A sum of squares for an interacting p-wave superconductor on an open chain of three sites

The c are fermion operators, and n = c†c. The number of particles is free. Enclose the lowest eigenvalue E₀ of
  (a) H = 2n₁n₂ + 2n₂n₃ + (2c₂c₁ + 2c₃c₂ − c†₁c₂ − c†₂c₃ + h.c.)
  (b) H = n₁n₂ + n₂n₃ + (c₂c₁ + c₃c₂ − c†₁c₂ − c†₂c₃ + h.c.)

Bounds are rounded outwards (lower ones down, upper ones up). Unless stated otherwise, percentages come from the rounded numbers as printed.

(a) The aim is to write the energy as a constant plus squares A†A, whose means cannot be negative. H is unchanged by complex conjugation. Average the ground state over the group that this generates, and write ≃ between operators that then have equal means. Then H ≃ 4c₂c₁ + 4c₃c₂ − 2c†₁c₂ − 2c†₂c₃ + 2n₁n₂ + 2n₂n₃. Take
  A₁ = 2c†₃ − 2n₂c†₃ + 3n₃c₂
    A₁†A₁ = 4 − 4n₂ − 4n₃ + 13n₂n₃ + (6c₃c₂ + h.c.) ≃ 4 − 4n₂ − 4n₃ + 12c₃c₂ + 13n₂n₃
  A₂ = 5c†₂ + 8n₂c₁ + 4n₂c†₁
    A₂†A₂ = 25 − 9n₂ + 48n₁n₂ + (40c₂c₁ − 20c†₁c₂ + h.c.) ≃ 25 − 9n₂ + 80c₂c₁ − 40c†₁c₂ + 48n₁n₂
  A₃ = 2c₂ − 2c₃ + c†₂ + c†₃
    A₃†A₃ = 2 + 3n₂ + 3n₃ + (4c₃c₂ − 5c†₂c₃ + h.c.) ≃ 2 + 3n₂ + 3n₃ + 8c₃c₂ − 10c†₂c₃
  A₄ = c†₁c₂ (a G condition, as squares of one-body operators are called)
    A₄†A₄ = n₂ − n₁n₂
Let W = 3A₁†A₁ + A₂†A₂ + 4A₃†A₃ + 8A₄†A₄, and compare it with the energy term by term:
operator | coefficient in W | in 20H
c†₁c₂ | −40 | −40
c†₂c₃ | 4·(−10) = −40 | −40
c₂c₁ | 80 | 80
c₃c₂ | 3·12 + 4·8 = 68 | 80
n₁n₂ | 48 + 8·(−1) = 40 | 40
n₂n₃ | 3·13 = 39 | 40
n₃ | 3·(−4) + 4·3 = 0 | 0
n₂ | 3·(−4) − 9 + 4·3 + 8 = −1 | 0
1 | 3·4 + 25 + 4·2 = 45 | 0
So 20H ≃ W − 45 + n₂ + 12c₃c₂ + n₂n₃. As ⟨W⟩ ≥ 0 and products of n's have means in [0, 1] and the other terms in [−½, ½], E₀ ≥ (−45 − 6)/20 = −2.55.

For an upper bound, take the state (unnormalized; a ket lists its sites' occupations, and its own creation operators stand in the order of those sites):
  7|000⟩ − 4|110⟩ − 3|101⟩ − 4|011⟩ on sites 1, 2 and 3, with ⟨c†₁c₂⟩ = ⟨c†₂c₃⟩ = 2/15, ⟨c₂c₁⟩ = ⟨c₃c₂⟩ = −14/45, ⟨n₁n₂⟩ = ⟨n₂n₃⟩ = 8/45
This gives −4·(2/15) = −8/15 from the hopping, 8·(−14/45) = −112/45 from the pairing and 4·(8/45) = 32/45 from the interaction. So ⟨H⟩ = −104/45 ≤ −2.3111.

Hence −2.55 ≤ E₀ ≤ −2.3111, a gap of 7.9% of the energy that the trial state gains by hopping and pairing (3.022). Numerically (uncertified) E₀ ≈ −2.3166, so the lower bound has 98% of the slack. Of the unrounded lower bound's slack in the ground state, in shares rounded to add up, the squares in turn hold 2%, 2%, 4%, 30%, and the leftover terms 62%.

(b) Average as before. Then H ≃ 2c₂c₁ + 2c₃c₂ − 2c†₁c₂ − 2c†₂c₃ + n₁n₂ + n₂n₃. Take
  A₁ = 10c₁ − 11c₂ + 4c₃ + 10c†₁ + 9c†₂ + 4c†₃ + 2n₁c₂ + 3n₁c†₂ + 6n₂c₁ − 4n₂c₃ − 4n₂c†₃
    A₁†A₁ = 197 + 63n₁ + 24n₂ + 53n₁n₂ + (234c₂c₁ − 44c₃c₂ − 230c†₁c₂ − 44c†₂c₃ + 8n₁c₃c₂ + 8n₁c†₂c₃ + h.c.) ≃ 197 + 63n₁ + 24n₂ + 468c₂c₁ − 88c₃c₂ − 460c†₁c₂ − 88c†₂c₃ + 53n₁n₂ + 16n₁c₃c₂ + 16n₁c†₂c₃
  A₂ = 5c₂ − 5c₃ + 9c†₂ + 5c†₃ + 4n₁c₂ − 2n₁c†₂ − 8n₂c₃ + 3n₂c†₃
    A₂†A₂ = 106 − 32n₁ − 17n₂ + 88n₁n₂ + 105n₂n₃ + (142c₃c₂ − 97c†₂c₃ − 6n₁c₃c₂ − 4n₁c†₂c₃ + h.c.) ≃ 106 − 32n₁ − 17n₂ + 284c₃c₂ − 194c†₂c₃ + 88n₁n₂ + 105n₂n₃ − 12n₁c₃c₂ − 8n₁c†₂c₃
Let W = A₁†A₁ + 2A₂†A₂:
operator | in W | in 240H
c†₁c₂ | −460 | −480
c†₂c₃ | −88 + 2·(−194) = −476 | −480
c₂c₁ | 468 | 480
c₃c₂ | −88 + 2·284 = 480 | 480
n₁n₂ | 53 + 2·88 = 229 | 240
n₂n₃ | 2·105 = 210 | 240
n₁ | 63 + 2·(−32) = −1 | 0
n₂ | 24 + 2·(−17) = −10 | 0
n₁c†₂c₃ | 16 + 2·(−8) = 0 | 0
n₁c₃c₂ | 16 + 2·(−12) = −8 | 0
1 | 197 + 2·106 = 409 | 0
So 240H ≃ W − 409 + n₁ + 10n₂ + 12c₂c₁ − 20c†₁c₂ − 4c†₂c₃ + 11n₁n₂ + 30n₂n₃ + 8n₁c₃c₂. Thus E₀ ≥ (−409 − 6 − 10 − 2 − 4)/240 = −431/240 ≥ −1.7959.

For an upper bound, take the state:
  4|100⟩ + 5|010⟩ + 4|001⟩ − 2|111⟩ on sites 1, 2 and 3, with ⟨c†₁c₂⟩ = ⟨c†₂c₃⟩ = 20/61, ⟨c₂c₁⟩ = ⟨c₃c₂⟩ = −8/61, ⟨n₁n₂⟩ = ⟨n₂n₃⟩ = 4/61
This gives −4·(20/61) = −80/61 from the hopping, 4·(−8/61) = −32/61 from the pairing and 2·(4/61) = 8/61 from the interaction. So ⟨H⟩ = −104/61 ≤ −1.7049.

Hence −1.7959 ≤ E₀ ≤ −1.7049, a gap of 5.0% of the energy that the trial state gains by hopping and pairing (1.836). Numerically E₀ ≈ −1.7093, so the lower bound has 95% of the slack. The squares hold 4%, 2%, and the leftover terms 94%.